The best order of 7 unequal line charges in a linear harmonic trap

7 classical particles move on the x axis: 1 of kind A (charge q = 2, trap energy x²), 1 of kind B (charge q = 2, trap energy x² − 0.2x), 3 of kind C (charge q = 3, trap energy 1.5x² − 0.3x) and 2 of kind D (charge q = 4, trap energy 2x² − 2x). A pair at distance r adds −qq′ ln r. Find the order in the ground state, and enclose its energy E₀.

Bounds, including the cost of other orders, are rounded outwards (lower ones down, upper ones up), and the closest rival's energy down and its slack up. Percentages come from the printed bounds.

In a fixed order each pair energy is convex in x′ − x, so it lies above its tangent at trial positions, a constant force qq′/r. The particles then decouple. With G the net force on one from the others and the linear term, minimizing kx²/2 − Gx, where k = q, gives E ≥ E_trial − Σ (kx − G)²/(2k) for that whole order. Take ABCCCDD at −4.86, −3.54, −2.19, −0.72, 0.73, 2.49, 4.62. For each later particle, a row gives the distance, the pair energy and the force on that particle.
A₁ | 1.32, −1.11053, 3.03 | 2.67, −5.89247, 2.247 | 4.14, −8.52417, 1.449 | 5.59, −10.32588, 1.073 | 7.35, −15.9576, 1.088 | 9.48, −17.99347, 0.844
B₂ | 1.35, −1.80063, 4.444 | 2.82, −6.22042, 2.128 | 4.27, −8.70968, 1.405 | 6.03, −14.37398, 1.327 | 8.16, −16.79395, 0.98
C₃ | 1.47, −3.46736, 6.122 | 2.92, −9.64425, 3.082 | 4.68, −18.51958, 2.564 | 6.81, −23.02071, 1.762
C₄ | 1.45, −3.34407, 6.207 | 3.21, −13.99525, 3.738 | 5.34, −20.10271, 2.247
C₅ | 1.76, −6.78377, 6.818 | 3.89, −16.30091, 3.085
D₆ | 2.13, −12.09795, 7.512
particle | G | kx | slack
A₁ | −9.731 | −9.72 | 3.0×10⁻⁵
B₂ | −7.054 | −7.08 | 0.00017
C₃ | −6.539 | −6.57 | 0.00016
C₄ | −2.193 | −2.16 | 0.00018
C₅ | 2.164 | 2.19 | 0.00011
D₆ | 10.023 | 9.96 | 0.00050
D₇ | 18.43 | 18.48 | 0.00031
The rows' pair energies sum to −59.80412 − 47.89866 − 54.6519 − 37.44203 − 23.08468 − 12.09795, and the trap adds 87.15330. The minimum for ABCCCDD is therefore in [−147.8276, −147.8260].

trial for ABCCCDD | lower | upper | gap/(Σ_pairs qq′)
equal spacing 1.6 from −5.3, matched to the equilibrium | −153.3 | −145.4 | 4.2%
equilibrium rounded to 0.1 | −147.98 | −147.79 | 0.10%
equilibrium rounded to 0.01 | −147.8276 | −147.8260 | 0.00086%
equilibrium rounded to 0.001 | −147.826419 | −147.826379 | 2.1×10⁻⁵%
Here Σ_pairs qq′ = 187.

The closest rival, ACBCCDD, taken at −4.84, −3.27, −1.96, −0.71, 0.73, 2.49, 4.62, has the unbalanced forces 0.002, −0.018, 0.045, −0.053, 0.015, 0.069, −0.05, so it can't go below its energy less its slack, −147.716 − 0.002 = −147.718. Certifying all 420 orders at their equilibria, in interval arithmetic, took 0.7 s. The table has the lowest 14 and the highest two.
rank | order | spacings | E, at least
1 | ABCCCDD | 1.32, 1.35, 1.47, 1.45, 1.76, 2.12 | −147.826387
2 | ACBCCDD | 1.57, 1.31, 1.24, 1.44, 1.76, 2.12 | −147.716
3 | ACCCBDD | 1.58, 1.54, 1.45, 1.24, 1.53, 2.12 | −147.714
4 | ACCBCDD | 1.58, 1.54, 1.23, 1.23, 1.76, 2.12 | −147.680
5 | BACCCDD | 1.28, 1.36, 1.47, 1.45, 1.77, 2.12 | −147.566
6 | BCACCDD | 1.54, 1.30, 1.26, 1.45, 1.76, 2.12 | −147.145
7 | CACCBDD | 1.44, 1.32, 1.44, 1.24, 1.53, 2.12 | −147.108
8 | CABCCDD | 1.43, 1.10, 1.24, 1.44, 1.76, 2.12 | −147.099
9 | CACBCDD | 1.44, 1.31, 1.23, 1.23, 1.76, 2.12 | −147.073
10 | CBACCDD | 1.44, 1.07, 1.25, 1.44, 1.76, 2.12 | −146.882
11 | BCCACDD | 1.55, 1.53, 1.22, 1.24, 1.76, 2.12 | −146.82
12 | CCACBDD | 1.69, 1.26, 1.24, 1.23, 1.53, 2.11 | −146.72
13 | CCABCDD | 1.69, 1.25, 1.03, 1.22, 1.75, 2.12 | −146.67
14 | CBCACDD | 1.45, 1.29, 1.21, 1.24, 1.76, 2.12 | −146.57
419 | DDBCCCA | 2.03, 1.33, 1.17, 1.40, 1.50, 1.50 | −125.21
420 | DDCBCCA | 2.03, 1.54, 1.17, 1.19, 1.50, 1.50 | −125.21
The first equilibrium's energy is at most −147.826386. So −147.826387 ≤ E₀ ≤ −147.826386, and the ground state is ABCCCDD. Any other order costs at least 0.11 more, about 0.059% of Σ_pairs qq′.